The fourth electron miniband of a CdTe/CdMgTe superlattice with seven layers in 23.6 nm

At zero in-plane momentum, an electron's envelope u(z) has H = −(d/dz) p (d/dz) + V, with p = (38.1/m) meV nm² for a relative mass m. These model layers repeat without end:

layer | material | d (nm) | V (meV) | m
1 | Cd0.7Mg0.3Te | 0.8 | 360 | 0.12
2 | CdTe | 7 | 0 | 0.1
3 | Cd0.7Mg0.3Te | 0.8 | 360 | 0.12
4 | CdTe | 5 | 0 | 0.1
5 | Cd0.9Mg0.1Te | 2 | 120 | 0.11
6 | Cd0.7Mg0.3Te | 2 | 360 | 0.12
7 | CdTe | 6 | 0 | 0.1

Enclose miniband 4 for all Bloch vectors, in meV.

All bounds are rounded outwards (lower ones down, upper ones up). Widths, gaps and percentages come from the printed bounds.

A free (Neumann) cut lets u jump, so it can only lower the levels. A hard (Dirichlet) one forces u = 0, and can only raise them. Neither leaves any dependence on the Bloch vector. Cutting all seven interfaces leaves boxes with levels V + p(jπ/d)², from j = 0 if free and j = 1 if hard. Here p ≈ 317.5, 381.0, 317.5, 381.0, 346.36, 317.5, 381.0 and pπ²/d² ≈ 4896, 76.74, 4896, 150.4, 854.6, 783.4, 104.5. Rounded outwards, the free levels start 0, 0, 0, 76, 104 and the hard ones 77, 105, 151, 307, 418.

Cutting through the middles of layers 1, 3 and 6 leaves three wells.

between layers | lowest free levels ≥ | lowest hard levels ≤
1 and 3 | 25.6, 121.2, 316.7 | 60.2, 241.0, 543.1
3 and 6 | 43.2, 177.6 | 71.1, 261.8
6 and 1 | 38.3, 168.5 | 69.9, 279.5

Sorted, these put miniband 4 in [121.2, 241.0] and miniband 5 above 168.5, which doesn't separate them.

Each level is certified by a count. A layer's solution with end values u and w gives ⟨H − E⟩ = a(u² + w²) − 2buw, where q = √(|E − V|/p), a = pq cot qd and b = pq/sin qd (hyperbolic if E < V). Adding these forms gives an exact Schur complement, a cyclic matrix in which neighbouring interfaces couple by −b (the last by +b if u is antiperiodic). So the levels below E number Σ ⌊qd/π⌋, over layers with E > V, plus that matrix's negative pivots (Wittrick–Williams).

By Floquet theory the bottom of miniband 4 is the fourth antiperiodic level. At E = 148.7, with p and q unrounded in the later columns:

layer | E − V | q | qd | a | b
1 | −211.3 | 0.8158 | 0.653 | 451.68 | 370.04
2 | 148.7 | 0.6247 | 4.373 | 84.00 | −252.41
3 | −211.3 | 0.8158 | 0.653 | 451.68 | 370.04
4 | 148.7 | 0.6247 | 3.124 | −13267.69 | 13269.82
5 | 28.7 | 0.2879 | 0.576 | 153.61 | 183.13
6 | −211.3 | 0.8158 | 1.632 | 279.63 | 105.37
7 | 148.7 | 0.6247 | 3.748 | 342.89 | −417.41

From the interface before layer 1, the diagonal is 794.57, 535.68, 535.68, −12816.01, −13114.08, 433.24, 622.52 and the corner entry −417.41. These rounded entries have pivots 795, 363, 360, −13196, 230, 287, 2.5, of the same signs as the exact ones, so the count is 2 + 1 = 3 and the bottom is above 148.7.

The top of miniband 4 is the fourth periodic level. At E = 154.6:

layer | E − V | q | qd | a | b
1 | −205.4 | 0.8043 | 0.643 | 450.19 | 370.76
2 | 154.6 | 0.6370 | 4.459 | 62.84 | −250.70
3 | −205.4 | 0.8043 | 0.643 | 450.19 | 370.76
4 | 154.6 | 0.6370 | 3.185 | 5585.01 | −5590.28
5 | 34.6 | 0.3161 | 0.632 | 149.48 | 185.28
6 | −205.4 | 0.8043 | 1.609 | 276.69 | 106.50
7 | 154.6 | 0.6370 | 3.822 | 299.86 | −385.77

From the interface before layer 1, the diagonal is 750.05, 513.03, 513.03, 6035.20, 5734.49, 426.17, 576.55 and the corner entry 385.77. These rounded entries have pivots 750, 330, 322, 5609, 163, 215, −3.7, of the same signs as the exact ones, so the count is 3 + 1 = 4 and the top is below 154.6.

Bisecting on the same count gives the levels for each choice of cut:

cut at | bottom ≥ | top ≤ | excess over the last row's width | time
every interface | 76 | 307 | 3903% | –
every barrier | 121.2 | 241.0 | 1976% | 0.7 s
middle of layer 1 only | 139.7 | 177.1 | 548% | 81 ms on average
middle of layer 2 only | 67.4 | 154.8 | 1415% | –
middle of layer 3 only | 138.4 | 175.1 | 536% | –
middle of layer 4 only | 74 | 176 | 1668% | –
middle of layer 5 only | 145.9 | 158.7 | 122% | –
middle of layer 6 only | 148.43 | 154.93 | 13% | –
middle of layer 7 only | 68 | 197 | 2136% | –
no cut | 148.77 | 154.54 | – | 86 ms

The free cut in layer 3 loses about 10 at the bottom. Adding γu² just after it and subtracting γu² just before it changes nothing in the uncut crystal, but makes the bound 145.08 at γ = −59, 148.77 at γ = −120 and 121.23 at γ = −240 meV nm. These γ are chosen from the uncut crystal's edge state, as about half, once and twice its p(du/dz)/u ≈ −119 there.

With no cut, the bottom is also at most 148.78 and the top at least 154.53, so the width lies in [5.75, 5.77]. Miniband 3 ends in [66.87, 66.88], so the gap below lies in [81.89, 81.91]. Miniband 5 starts in [198.24, 198.25], so the gap above lies in [43.70, 43.72].